Three electrons in a row of four wells, in one dimension

Three electrons (ħ = m = 1) move in the continuum on the whole line, in the potential v(x) = −6 exp(−(x + 3)²) − 6 exp(−(x + 1)²) − 6 exp(−(x − 1)²) − 6 exp(−(x − 3)²). They have the softened Coulomb repulsion w(r) = 1/√(r² + 0.25). E is the lowest doublet, and E′ the lowest quartet.

Bounds, including those on v and orbital energies, are rounded outwards (lower ones down, upper ones up). Gaps come from the printed numbers.

Cutting the line at ±6 with Neumann conditions can only lower E, and v ≥ −0.001 outside. With one, two or three electrons out there, their repulsion dropped and the rest bounded as below, the energy is at least −10.081 − 0.001 = −10.082, −5.320 − 2 × 0.001 = −5.322 or −3 × 0.001 = −0.003. So a lower bound for |x| < 6 holds on the whole line, up to −10.082.

Inside the cuts, orbitals 1 to 4 have energies of at least −5.320, −5.092, −4.750, −4.528. Dropping w gives E ≥ −2 × 5.320 − 5.092 = −15.732.

A preliminary trial state gives E ≤ −14.17. Bazley's inequality w ≥ P[P(w + c)⁻¹P]⁻¹P − c holds for any projection P and shift c > 0. If P keeps the orbital products with energy under the cutoff −14.17 + 3c, all others stay at or above −14.17, and a finite matrix gives the bound. Projected singly, the pairs in the orbitals (1,1,2), even or odd under exchange, would trade means for harmonic means:
pair | number | ⟨w⟩ | 1/⟨1/(w + 0.15)⟩ − 0.15
(1,1) even | 1 | 0.866 | 0.625
(1,2) odd | 1.5 | 0.704 − 0.308 ≈ 0.396 | 0.347
(1,2) even | 0.5 | 0.704 + 0.308 ≈ 1.012 | 0.761
First order is about −15.732 + 0.866 + 1.5 × 0.396 + 0.5 × 1.012 ≈ −13.766. The cutoff −13.72 keeps 21 doublets and gives −14.202. The best trial state's main configurations in the first eight orbitals have these uncertified weights.
orbitals | energy | in that matrix's lowest state | in the best trial state
(1,1,2) | −2 × 5.320 − 5.092 = −15.732 | 0.6148 | 0.5893
(1,2,3) | −5.320 − 5.092 − 4.750 = −15.162 | 0.2022 | 0.2067
(1,1,4) | −2 × 5.320 − 4.528 = −15.168 | 0.0989 | 0.1063
(1,3,4) | −5.320 − 4.750 − 4.528 = −14.598 | 0.0447 | 0.0467
(2,3,3) | −5.092 − 2 × 4.750 = −14.592 | 0.0212 | 0.0230
(2,4,4) | −5.092 − 2 × 4.528 = −14.148 | 0.0075 | 0.0075
(3,3,4) | −2 × 4.750 − 4.528 = −14.028 | 0.0056 | 0.0072
all others | – | 0.0051 | 0.0133

Rayleigh–Ritz with walls at ±6 gives upper bounds, and gaps are relative to w's effect, 1.56.
c | cutoff | Neumann states | lower | upper | gap | time
0.15 | −13.72 | 21 | −14.202 | −14.157 | 2.9% | 0.096 s
0.7 | −12.07 | 52 | −14.1830 | −14.1741 | 0.57% | 0.12 s
1.5 | −9.67 | 135 | −14.1787 | −14.1763 | 0.15% | 90 ms
3 | −5.17 | 464 | −14.17738 | −14.17689 | 0.031% | 0.22 s
5 | 0.83 | 1210 | −14.17711 | −14.17698 | 0.0083% | 1.3 s
So −14.17711 ≤ E ≤ −14.17698. Removing electrons in turn (the least spin is lowest, by Lieb–Mattis) leaves two electrons in [−10.08006, −10.08004], costing 4.09692 to 4.09707, then one electron in [−5.31964, −5.31963], costing 4.76040 to 4.76043.

The same method encloses the other state.
state | bound without w (inside the cuts) | main orbitals and weight | lower | upper | minus E
lowest quartet | −15.162 | (1,2,3), 90% | −14.032270 | −14.032245 | [0.144710, 0.144865]

Other repulsions give:
w | E | E′ − E
0.1/√(r² + 0.25) | [−15.53851, −15.53845] | [0.49888, 0.49895]
0.25/√(r² + 0.25) | [−15.26880, −15.26856] | [0.40578, 0.40605]
0.5/√(r² + 0.25) | [−14.86311, −14.86263] | [0.28569, 0.28622]
1.5/√(r² + 0.25) | [−13.59307, −13.59277] | [0.07874, 0.07912]